4 + 1 unequal charges on the sphere S² with the inverse-cube repulsion 1/r³

5 classical particles lie on the unit sphere in ℝ³: 4 of kind A with charge q = 1 and 1 of kind B with charge q = 4. A pair at chord distance r has the energy qq′ times 1/r³. Enclose the lowest total energy E₀.

Bounds are rounded outwards (lower ones down, upper ones up). Unless stated otherwise, gaps come from the printed bounds.

With t = x·y = 1 − r²/2, two unit charges have f(t) = 1/(2 − 2t)^(3/2). The zonal polynomials of S² are P₁ = t, P₂ = (3t² − 1)/2, P₃ = (5t³ − 3t)/2, P₄ = (35t⁴ − 30t² + 3)/8, … By the addition theorem, Σ_ij z_i z_j P_k(t_ij) ≥ 0 for any weights z.

First take z = q. Then any h = Σ c_k P_k ≤ f with c₁, c₂, … ≥ 0 gives E₀ ≥ [64c₀ − 20h(1)]/2, as Σq = 8 and Σq² = 20. That is the Delsarte–Yudin problem for M = 16/5 ≈ 3.2 equal particles. If their low multipoles vanished, a particle's partners would have Σ t^j = M⟨t^j⟩ − 1, with the uniform average ⟨t^j⟩, that is −1, 0.0667, … The best h of degree m touches f at the nodes t of their Gauss or Radau rule, with weights w, and proves 10 Σ w f. The table uses the unrounded t and w.
m | t (w) | f(t) | lower bound
1 | −5/11 (2.2) | 0.2015 | 4.43

A single h touches f at the same t for all pairs, whatever their charges. Instead give pairs of the kinds a and b their own h_ab = c_ab + Σ G_k[a, b] P_k ≤ f. If the matrices G_k are positive semidefinite, each multipole term T_k = ½ Σ_ij q_i q_j G_k[a_i, a_j] P_k(t_ij) is nonnegative, and E is a constant plus Σ_pairs qq′(f − h_ab) + Σ T_k. A certificate of degree 2, checked in interval arithmetic, is
h_AA = 0.47599 + 0.6033 P₁ + 0.2523 P₂
h_AB = 0.33511 + 0.2737 P₁ + 0.0482 P₂
The lone B has no pair of its own, and G_k[B, B] = 0.1242, 0.0093. The G_k pass an exact positivity test, with determinants 1.8×10⁻⁵, 2.3×10⁻⁵. The constant is qq′c_ab for each pair, less ½q² Σ_k G_k[a, a] for each particle:
E₀ ≥ 6 × 0.47599 + 16 × 0.33511 − 2 × 0.8556 − 8 × 0.1335 = 5.4385.

Semidefinite programs give the best certificates. The middle columns are the dual optimum's nearest shell with at least 0.05 partners, as t (partners), and are uncertified.
degree | A around A | A around B | lower bound | seconds
1 | −0.059 (3) | −0.453 (4) | 5.174 | 0.06
2 | 0.09 (2.59) | −0.454 (4) | 5.439 | 0.08
3 | 0.067 (2.61) | −0.385 (3.62) | 5.4759 | 0.1
6 | 0.067 (2.61) | −0.385 (3.62) | 5.4759 | 0.2
12 | 0.068 (2.6) | −0.386 (3.63) | 5.4766 | 0.3

The best of 800 numerical descents (point group C4v) has its nearest pairs in these ranges (up to four in a row).
pairs | t (partners) | energy of all such pairs
A around A | 0.18 (2), −0.64 (1) | 2.24515
A around B | −0.43 (4) | 3.32412
So 5.4766 ≤ E₀ ≤ 5.5693. Relative to the upper bound, the gap is 20% with a single h of degree 1, and with matrices 7.1% at degree 1, 2.3% at 2, 1.7% at 3, 1.7% at 6 and 1.7% at 12.

From unrounded values, the last gap comes from f − h on AA pairs (71%), T₂ (13%), T₃ (9%), T₁₁ (3%) and other terms, each no larger (4% in all). In the degree-12 certificate, the top eigenvectors of G₁, G₂, …, times the charges, weight a B 1.77, 0.63, −1.21 times as much as an A, against the charge ratio 4.